Casimir bounds for Mn₉Ni₆ as a 15-site fragment of the kagome lattice

Sites 1, 4, 5, 6, 7, 9, 10, 14, 15 are Mn²⁺ (s = 5/2); sites 2, 3, 8, 11, 12, 13 are Ni²⁺ (s = 1). H = Σ J Sᵢ·Sⱼ over 21 bonds (model values, cm⁻¹):
J = 12 on 2–3, 8–12, 11–13
J = 4 on 1–2, 1–5, 2–6, 3–4, 3–6, 4–7, 5–8, 6–9, 6–10, 7–11, 8–9, 9–10, 9–12, 10–11, 10–13, 12–14, 13–15, 14–15
Bound E₀, the lowest of its 7.3×10⁹ energies, by splitting H into solvable pieces.

Bounds, including those in the coupled state's steps, are rounded outwards (lower ones down, upper ones up). Gaps, the slack and its shares come from the printed numbers.

If H is a sum of pieces, E₀ is at least the sum of their lowest eigenvalues. S(A) sums the spins on the sites A, so S(A)² = Σ s(s+1) + 2Σ Sᵢ·Sⱼ. Two such spins of sizes a and b, coupled to c (written a ⊗ b → c), have S(A)·S(B) = [c(c+1) − a(a+1) − b(b+1)]/2. Images are under the 6 symmetries generated by (1 4)(2 3)(5 7)(8 11)(9 10)(12 13)(14 15) and (1 5)(2 8)(3 12)(4 14)(6 9)(7 15)(11 13).

Minimizing each bond, E₀ ≥ −12×4×1×(5/2 + 1) − 6×4×(5/2)×(5/2 + 1) − 3×12×1×(1 + 1) = −450. That would need S₆·S(2,3,9,10) = −2×3.5 − 2×8.75 = −24.5, below its minimum −20.

A star is a site with some of its neighbours. A linear program shares the couplings among stars:
  2 S₁·S(2,5) ≥ −2×(5/2)×(7/2 + 1) = −22.5; likewise S₄·S(3,7), S₅·S(1,8), S₇·S(4,11), S₁₄·S(12,15) and S₁₅·S(13,14)
  2 S₂·S(1,3) ≥ −2×1×(7/2 + 1) = −9; likewise S₃·S(2,4), S₈·S(5,12), S₁₁·S(7,13), S₁₂·S(8,14) and S₁₃·S(11,15)
  4 S₂·S(3,6) ≥ −4×1×(7/2 + 1) = −18; likewise S₃·S(2,6), S₈·S(9,12), S₁₁·S(10,13), S₁₂·S(8,9) and S₁₃·S(10,11)
  2 S₆·S(9,10) ≥ −2×(5/2)×(5 + 1) = −30; likewise S₉·S(6,10) and S₁₀·S(6,9)
Pairs in several pieces get their full J: 2×2 = 4 on 1–2, 1–5, 6–9; 2×4 + 2×2 = 12 on 2–3 (and pairs equivalent by symmetry). So E₀ ≥ −6×22.5 − 6×9 − 6×18 − 3×30 = −387. No weights do better: ⟨Sᵢ·Sⱼ⟩ = −2.5 on 1–2, 2–6, 3–4, 3–6, 5–8, 7–11, 8–9, 9–12, 10–11, 10–13, 12–14, 13–15; −8.75 on 1–5, 4–7, 14–15; −2 on 2–3, 8–12, 11–13; −7.5 on 6–9, 6–10, 9–10 obeys all such inequalities at this energy. But it makes S(6,9,10)² = 26.25 + 2×(−3×7.5) = −18.75, below its minimum 0.75.

Adding triangles:
  4 S₂·S(1,3) ≥ −4×1×(7/2 + 1) = −18; likewise S₃·S(2,4), S₈·S(5,12), S₁₁·S(7,13), S₁₂·S(8,14) and S₁₃·S(11,15)
  2 S(2,3,6)² ≥ 2×(1/2)×(3/2) = 1.5; likewise S(8,9,12)² and S(10,11,13)²
  2 S(6,9,10)² ≥ 2×(1/2)×(3/2) = 1.5
  4 S₁·S₅ ≥ −4×(5/2)×(5/2 + 1) = −35; likewise S₄·S₇ and S₁₄·S₁₅
Pairs in several pieces get their full J: 3×4 = 12 on 2–3 (and pairs equivalent by symmetry). Subtract the squares' s(s+1) terms, 12×2 + 12×8.75 = 129. So E₀ ≥ −6×18 + 3×1.5 + 1.5 − 3×35 − 129 = −336.

S(A)², S(B)² and S(A)·S(B) commute, so mixed pieces are solvable too, bonded or not:
  −(75/299) S(1,2)·S(3,6) + (87/598) S(1,2)² + (45/598) S(3,6)² is least at 5/2 ⊗ 7/2 → 6: −(75/299)×(35/4) + (87/598)×(35/4) + (45/598)×(63/4) = 315/1196 [6 images]
  (375/299) S₂·S(1,3,6) + (75/598) S(1,3,6)² is least at 1 ⊗ 5 → 4: (375/299)×(−6) + (75/598)×30 = −1125/299 [6 images]
  2 S₁·S(2,5) ≥ −2×(5/2)×(7/2 + 1) = −45/2; likewise S₄·S(3,7), S₅·S(1,8), S₇·S(4,11), S₁₄·S(12,15) and S₁₅·S(13,14)
  (136/299) S₂·S(1,3) ≥ −(136/299)×1×(7/2 + 1) = −612/299; likewise S₃·S(2,4), S₈·S(5,12), S₁₁·S(7,13), S₁₂·S(8,14) and S₁₃·S(11,15)
  (776/299) S₆·S(2,3) + (1358/299) S(2,3)² is least at 5/2 ⊗ 1 → 3/2: (776/299)×(−7/2) + (1358/299)×2 = 0 [3 images]
  2 S(6,9,10)² ≥ 2×(1/2)×(3/2) = 3/2
Pairs in several pieces get their full J: 2 + 375/299 + 136/299 + 87/299 = 4 on 1–2; 75/299 − 75/299 = 0 on 1–3, 1–6; 2×2 = 4 on 1–5; 2716/299 + 2×375/299 + 2×136/299 − 2×75/299 = 12 on 2–3; 776/299 + 375/299 + 75/299 + 45/299 − 75/299 = 4 on 2–6 (and pairs equivalent by symmetry). Subtract the squares' s(s+1) terms, (2640/299)×(35/4) + (8769/299)×2 = 3126/23. So E₀ ≥ 6×315/1196 − 6×1125/299 − 6×45/2 − 6×612/299 + 3/2 − 3126/23 = −90504/299.

Any state's mean energy bounds E₀ from above. A collinear state with 2, 4, 5, 6, 11, 12, 15 down frustrates 2–6, 8–9, 9–10, 10–13 and gives −5×25 − 3×12 − 9×10 + 3×10 + 25 = −196. In a coupled state Sᵢ acts as gᵢS(A) (projection theorem), with g = 1 at first. Joining A to B adds the energy K times the product S(A)·S(B), where K = Σ J gᵢgⱼ over the bonds between them:
  Align S(2,5) to 7/2: g = 2/7 for s = 1 and 5/7 for s = 5/2.
  Align S(8,14) to 7/2: g = 2/7 for s = 1 and 5/7 for s = 5/2.
  S₉ with S₁₀, 5/2 ⊗ 5/2 → 2: product (6 − 8.75 − 8.75)/2 = −5.75, K = 4, energy −23; g scales by 1/2 and 1/2.
  S₁ with S(2,5), 5/2 ⊗ 7/2 → 1: product (2 − 8.75 − 15.75)/2 = −11.25, K = 4×(2/7) + 4×(5/7) = 4, energy −45; g scales by (8.75 − 11.25)/2 = −5/4 and 9/4.
  S(1,2,5) with S₁₅, 1 ⊗ 5/2 → 7/2: product (15.75 − 2 − 8.75)/2 = 2.5, K = 0, energy 0; g scales by (2 + 2.5)/15.75 = 2/7 and 5/7.
  S₆ with S(9,10), 5/2 ⊗ 2 → 1/2: product (0.75 − 8.75 − 6)/2 = −7, K = 2×4×(1/2) = 4, energy −28; g scales by (8.75 − 7)/0.75 = 7/3 and −4/3.
  S(8,14) with S₁₂, 7/2 ⊗ 1 → 5/2: product (8.75 − 15.75 − 2)/2 = −4.5, K = 12×(2/7) + 4×(5/7) = 44/7, energy −198/7; g scales by (15.75 − 4.5)/8.75 = 9/7 and −2/7.
  S(1,2,5,15) with S(8,12,14), 7/2 ⊗ 5/2 → 1: product (2 − 15.75 − 8.75)/2 = −11.25, K = 4×(18/49)×(45/98) + 4×(5/7)×(45/49) = 7920/2401, energy < −37.109; g scales by (15.75 − 11.25)/2 = 9/4 and −5/4.
  S(1,2,5,8,12,14,15) with S₁₁, 1 ⊗ 1 → 2: product (6 − 2 − 2)/2 = 1, K = 0, energy 0; g scales by 1/2 and 1/2.
  S(1,2,5,8,11,12,14,15) with S₁₃, 2 ⊗ 1 → 1: product (2 − 6 − 2)/2 = −3, K = 12×(1/2) + 4×(45/56) = 129/14, energy −387/14; g scales by (6 − 3)/2 = 3/2 and −1/2.
  S(1,2,5,8,11…15) with S₄, 1 ⊗ 5/2 → 7/2: product (15.75 − 2 − 8.75)/2 = 2.5, K = 0, energy 0; g scales by (2 + 2.5)/15.75 = 2/7 and 5/7.
  S(1,2,4,5,8,11…15) with S₇, 7/2 ⊗ 5/2 → 1: product (2 − 15.75 − 8.75)/2 = −11.25, K = 4×(5/7) + 4×(3/14) = 26/7, energy −585/14; g scales by (15.75 − 11.25)/2 = 9/4 and −5/4.
  S(1,2,4,5,7,8,11…15) with S(6,9,10), 1 ⊗ 1/2 → 3/2: product (3.75 − 2 − 0.75)/2 = 0.5, K = 4×(2187/10976)×(7/3) + 4×(−2/3)×(−1215/5488) + 4×(−2/3)×(27/56) + 4×(−2/3)×(135/784) + 4×(−2/3)×(−9/28) = 4287/2744, energy 4287/5488; g scales by (2 + 0.5)/3.75 = 2/3 and 1/3.
  S(1,2,4…15) with S₃, 3/2 ⊗ 1 → 1/2: product (0.75 − 3.75 − 2)/2 = −2.5, K = 12×(729/5488) + 4×(15/14) + 4×(7/9) > 8.9908, energy < −22.477.
So E₀ ≤ −23 − 45 − 28 − 198/7 − 37.109 − 387/14 − 585/14 + 4287/5488 − 22.477 < −252.51, with S = 1/2.

method | certified E₀ | relative gap to −273.29
21 bonds | ≥ −450.00 | 65%
+ 63 stars | ≥ −387.00 | 42%
+ 4 triangles | ≥ −336.00 | 23%
28 pieces as above | ≥ −302.69 | 11%
SDP, ⟨O†O⟩ ≥ 0 for O linear in the spins (21 moments, <0.1 s) | ≥ −347.40 | 27%
SDP, O quadratic (987 moments, 2 s) | ≥ −280.89 | 2.8%
collinear | ≤ −196.00 | 28%
coupled | ≤ −252.51 | 7.6%
matrix-product state (80 multiplets kept, S = 1/2, 4 s) | ≤ −273.29 | 0

Uncertified ⟨Sᵢ·Sⱼ⟩, averaged over images, in the matrix-product state (coupled state in brackets): −2.71 (−2.64) on 1–2, −8.02 (−7.82) on 1–5, −1.17 (−1.04) on 2–3, −0.85 (−0.29) on 2–6, −4.11 (−4.25) on 6–9. The last split's slack, −273.29 + 302.69 = 29.4, divides among its pieces by how far their means in that state (from unrounded correlations) exceed their minima:
piece | mean | minimum | share with images
(776/299) S₆·S(2,3) + (1358/299) S(2,3)² | 3.1 | 0 | 32%
2 S₁·S(2,5) | −21.47 | −22.5 | 21%
(375/299) S₂·S(1,3,6) + (75/598) S(1,3,6)² | −2.88 | −1125/299 | 18%
−(75/299) S(1,2)·S(3,6) + (87/598) S(1,2)² + (45/598) S(3,6)² | 1.14 | 315/1196 | 18%
2 S(6,9,10)² | 3.2 | 1.5 | 6%
(136/299) S₂·S(1,3) | −1.77 | −612/299 | 6%
Rounding makes the shares total 101%.